Delsarte–Yudin bounds for 82 axes on ℝP³ with the frame potential (1 − r²)⁹

N = 82 undirected axes in ℝ⁴ act as classical particles. Two at an angle θ have the distance r = sin θ. (As unit quaternions they are orientations of a rigid body, and θ is half the rotation angle.) The energy E sums (1 − r²)⁹ over all 3321 pairs, and E₀ is its minimum.

Bounds are rounded outwards (lower ones down, upper ones up). Gaps come from the printed bounds, and shares of the gap are rounded so that they add up.

With t = cos²θ, a pair has f(t) = t⁹. The zonal polynomials of ℝP³ are P₁ = (4t − 1)/3, P₂ = (16t² − 12t + 1)/5, P₃ = (64t³ − 80t² + 24t − 1)/7, P₄ = (256t⁴ − 448t³ + 240t² − 40t + 1)/9, P₅ = (1024t⁵ − 2304t⁴ + 1792t³ − 560t² + 60t − 1)/11, … By the addition theorem, each structure factor S_k = 1 + (1/41) Σ_pairs P_k(t) is a sum of squares. For h = Σ c_k P_k,
E = 3362 c₀ − 41 h(1) + Σ_pairs (f − h) + 41 Σ_(k≥1) c_k S_k,
so E₀ ≥ 3362 c₀ − 41 h(1) if h ≤ f and c₁, c₂, … ≥ 0.

Where should h touch f? The uniform moments are ⟨t^j⟩ = 1/4, 1/8, 5/64, 7/128, 21/512, 33/1024, … If S₁ to S_m vanished, a particle's 81 partners would have Σ t^j = 82⟨t^j⟩ − 1 = 39/2, 37/4, 173/32, 223/64, 605/256, 841/512, … up to j = m. Rule m, the Gauss or Radau quadrature for these sums, puts w partners at each root t of a polynomial. As f's derivatives are nonnegative, its Hermite interpolant there is an h ≤ f. Each has c_k ≥ 0, and proves E₀ ≥ 41 Σ w f. The last column is the rule's own 1 + Σ w P_(m+1)(t), which no real configuration can make negative. All entries are calculated from the unrounded t and w.
m | polynomial | t (w) | f(t) | lower bound | S_(m+1)
1 | 54t − 13 | 0.241 (81) | 2.716×10⁻⁶ | 0.009 | −15
2 | t(78t − 37) | 0 (39.89), 0.474 (41.11) | 0, 0.001216 | 2.0 | −9.3
3 | 576t² − 402t + 31 | 0.088 (57.31), 0.610 (23.69) | 3.257×10⁻¹⁰, 0.01163 | 11.2 | −5.9
4 | t(496t² − 448t + 75) | 0 (25.69), 0.222 (39.58), 0.681 (15.73) | 0, 1.307×10⁻⁶, 0.03162 | 20.39 | −3.1
5 | 1504t³ − 1600t² + 396t − 13 | 0.039 (39.76), 0.315 (28.66), 0.710 (12.58) | 1.921×10⁻¹³, 3.048×10⁻⁵, 0.04600 | 23.767 | 0.27
At m = 6 the rule needs w = −21 at t = 0. Rule 5 has S₇ = 6.9, S₈ = −3.2, S₉ = 0.95, S₁₀ = 0.97, S₁₁ = 1.1.

For an explicit h of degree 4, round the nodes to 0, 0.2, 0.2, 0.7, 0.7 (doubled where h is tangent). Calculated unrounded and shown to 5 decimals (or to one digit where that would give 0), f's divided differences are
order 0: 0, 5×10⁻⁷, 5×10⁻⁷, 0.04035, 0.04035
order 1: 3×10⁻⁶, 0.00002, 0.08071, 0.51883
order 2: 0.0001, 0.16137, 0.87625
order 3: 0.23038, 1.42977
order 4: 1.71342
h = (3×10⁻⁶)t + 0.0001t(t − 0.2) + 0.23038t(t − 0.2)² + 1.71342t(t − 0.2)²(t − 0.7)
= −0.03878t + 0.45625t² − 1.65439t³ + 1.71342t⁴
= 0.01179 + 0.09183 P₁ + 0.16564 P₂ + 0.14701 P₃ + 0.06024 P₄.
Here f − h = t(t − 0.2)²(t − 0.7)² f⁽⁵⁾(ξ)/120 ≥ 0, h(1) = 0.4765 and E₀ ≥ 20.1.

Rule 5 violates S₈ ≥ 0. Linear programs go further, with h ≤ f proved in interval arithmetic.
degree | k > 5 held at S_k ≈ 0 | nearest shells t (w) with w ≥ 0.01, uncertified | lower bound | next S_k ≤ −0.002 (k ≤ 20) | seconds
8 | 8 | 0.068 (30.76), 0.332 (26.19), 0.713 (12.25) | 23.989 | S₉ = −2.3 | 0.03
9 | 8, 9 | 0.153 (16.92), 0.359 (21.3), 0.716 (11.87) | 24.175 | S₁₀ = −0.94 | 0.04
10 | 8, 9, 10 | 0.211 (15.4), 0.378 (17.32), 0.717 (11.71) | 24.230 | S₁₃ = −0.92 | 0.05
13 | 8, 9, 10, 13 | 0.22 (15.06), 0.381 (16.75), 0.717 (11.7) | 24.233 | S₁₆ = −0.83 | 0.06
20 | 8, 9, 10, 13, 16, 19 | 0.224 (14.74), 0.381 (16.58), 0.717 (11.69) | 24.233 | – | 0.07

The best of 1000 numerical descents has, numerically, 30 kinds of site, with t from 0 to 0.795. Its verified energy gives 24.233 ≤ E₀ ≤ 24.678. Relative to the upper bound, the gap is 100% at degree 1, 92% at 2, 55% at 3, 17% at 4, 3.7% at 5, 2.8% at 8, 2.0% at 9, 1.8% at 10, 1.8% at 13 and 1.8% at 20.

Of the remaining gap of 0.445, Σ (f − h) supplies 56.8% (all shares are uncertified, and from unrounded values). Here the trial's pairs are assigned to the relaxed optimum's nearest shell in t:
r | partners, relaxed | partners, trial | share of gap
0.532 | 11.7 | 12.1 | 53.0%
0.787 | 16.6 | 16.61 | 3.6%
0.881 | 14.7 | 14.27 | 0.2%
0.962 | 11.6 | 11.34 | under 0.1%
0.983 | 18.8 | 15.78 | under 0.1%
0.999 | 7.53 | 10.9 | under 0.1%
The S_k supply 43.2%, with 1.1% from those that the next table leaves out. Forbidding P_k at degree 20 adds the last column to the relative gap. A 0 means zero within the solvers' tolerance.
k | c_k | relaxed S_k | trial S_k | share of gap | loss
1 | 0.112 | 0 | 0.0053 | 5.5% | 98%
2 | 0.199 | 0 | 0.00080 | 1.5% | 97%
3 | 0.192 | 0 | 0.00042 | 0.7% | 81%
4 | 0.112 | 0 | 0.0031 | 3.2% | 49%
5 | 0.0335 | 0 | 0.021 | 6.5% | 13%
6 | 0 | 1.2 | 1.6 | 0% | 0
7 | 0 | 4.1 | 3.3 | 0% | 0
8 | 0.00596 | 0 | 0.18 | 10.1% | 1.3%
9 | 0.00551 | 0 | 0.16 | 8.1% | 0.95%
10 | 0.00187 | 0 | 0.38 | 6.5% | 0.19%

No slack term can exceed the gap, so a ground state has S₁ ≤ 0.445/(41c₁) ≤ 0.097.